Weighted cluster bounds for the Kondo lattice model on the chain at n = 1

Spin-½ electrons move on an infinite one-dimensional lattice. Each site i also has a localized spin ½, labelled i′. The bonds are j–(j+1). Each site has two bonds.

  H = −Σ_bonds t T_ij + Σ_sites J_K S_i·S_i′,

with T_ij = Σ_σ (c†_iσ c_jσ + h.c.) and S_i the spin at i. Here t = 1 and J_K = 0.5. There is n = 1 electron per site, and e is the ground-state energy per site. How well do clusters of 2 to 5 sites, and stars, bound e from below?

Bounds are rounded outwards (lower ones down, upper ones up), and levels are rounded down unless marked “about”. Unless stated otherwise, gaps and percentages come from the printed numbers.

Single bonds. Sharing each site's terms equally among its bonds writes H as a sum of two-site operators h.
  1 per cell: h = −T_12 + 0.25(S_1·S_1′ + S_2·S_2′). With N = 0 to 4 electrons the lowest levels are 0, −0.0625 − 0.125√73 ≥ −1.1306, −2.0134, −0.0625 − 0.125√73 ≥ −1.1306 and 0.
The minima add, so e ≥ −2.0134.

Stars. Give each site its own terms and half of each of its bonds. Its neighbours then enter through a single orbital 2, with hopping ½√(Σt²).
  Σt² = 2 × 1², so h = −√0.5 T_12 + 0.5 S_1·S_1′, with lowest levels 0, −0.1875 − 0.0625√137 ≥ −0.9191, −1.4342, −0.1875 − 0.0625√137 ≥ −0.9191 and 0 for N = 0 to 4.
So e ≥ −1.4342.

Upper bounds come from trial states. Uncorrelated sites, filled at random so as to minimize just the on-site terms, have energy −0.375. A Fermi sea among frozen local spins (hardly any net spin) gives e ≤ −1.2848. Matrix-product states of bond dimension 16, 40 and 100 give e ≤ −1.2954, −1.2986 and −1.2994. A gap is the distance from a lower bound to −1.2994, relative to the energy −0.375 + 1.2994 = 0.9244 gained over the uncorrelated sites.

Anderson's clusters. Averaging a ground state over the lattice's symmetries keeps its energy and gives equivalent terms equal means. So if a cluster operator h has the same total coefficient, for each type of term, as one cell of H, then e = ⟨h⟩, which is at least the lowest level λ of h over all sectors of particle number and Sᶻ. Particle–hole symmetry makes a chemical potential unnecessary. A cluster's means refer to the lowest state of h, or to a mixture if there are several. The table gives the lower bound on e when each total is shared equally, and when the shares are optimized.
row | sites | bonds | largest sector | equal weights | optimized | gap | seconds
(a) | 0 1 2 | 2 | 56 | −1.5119 | −1.4342 | 15% | <0.1
(b) | 0 1 2 3 | 3 | 346 | −1.5112 | −1.4320 | 14% | 0.2
(c) | 0 1 2 3 4 | 4 | 2252 | −1.4257 | −1.3603 | 6.6% | 3

Number the sites as listed, from 1. Row (a) has bonds 12 23. Its optimized weights round to
  h = −(T_12 + T_23)/2 + 0.5 S_2·S_2′.
With 0, 1, 2, … electrons the lowest levels are about 0.00, −0.92, −1.434, −1.434, −1.434, −0.92, 0.00. The proved minimum gives e ≥ −1.4342.

Row (b) has bonds 12 23 34. Its optimized weights round to
  h = −0.5(T_12 + T_34)/2 − 0.5 T_23 + 0.05(S_1·S_1′ + S_4·S_4′)/2 + 0.45(S_2·S_2′ + S_3·S_3′)/2.
The levels are about 0.00, −0.71, −1.23, −1.34, −1.432, −1.34, −1.23, −0.71, 0.00. The proved minimum gives e ≥ −1.4320.

Row (c) has bonds 12 23 34 45. In its certificate, h is the sum over rows of the coefficient times the average of the operators.
operators | equal share | mean at equal shares (uncertified) | optimized coefficient, rounded
T_ij, total −1:
  T_12, T_45 | 1/2 | 1.54 | −0.34
  T_23, T_34 | 1/2 | 1.15 | −0.66
S_i·S_i′, total 0.5:
  S_1·S_1′, S_5·S_5′ | 2/5 | −0.24 | 0
  S_2·S_2′, S_4·S_4′ | 2/5 | −0.07 | 0.46
  S_3·S_3′ | 1/5 | −0.20 | 0.04
The levels are about 0.00, −0.57, −1.03, −1.25, −1.358, −1.360, −1.358, −1.25, −1.03, −0.57, 0.00. The proved minimum gives e ≥ −1.3603. Equal weights let ⟨T_12⟩ exceed ⟨T_23⟩ by 0.39, and the optimum brings both to about 1.30.

Reweighting (c) gains 0.0654, or 52% of its gap at equal weights. By the unrounded bounds of separate runs, reweighting only S_i·S_i′ gives 57% of that gain and only T_ij gives 36%.

The gap 0.0609 of (c) splits among the terms of H by the difference of their uncertified means:
term | coefficient per site | mean in the bound | in the best trial state | part of the gap
T_ij | −1 | 1.305 | 1.243 | 0.062
S_i·S_i′ | 0.5 | −0.111 | −0.113 | −0.001

Result: −1.3603 ≤ e ≤ −1.2994, a gap of 6.6%. The lower bound comes from row (c), as worked above. The best mean-field energy found, −1.2848, is too high by 0.0146 to 0.0755.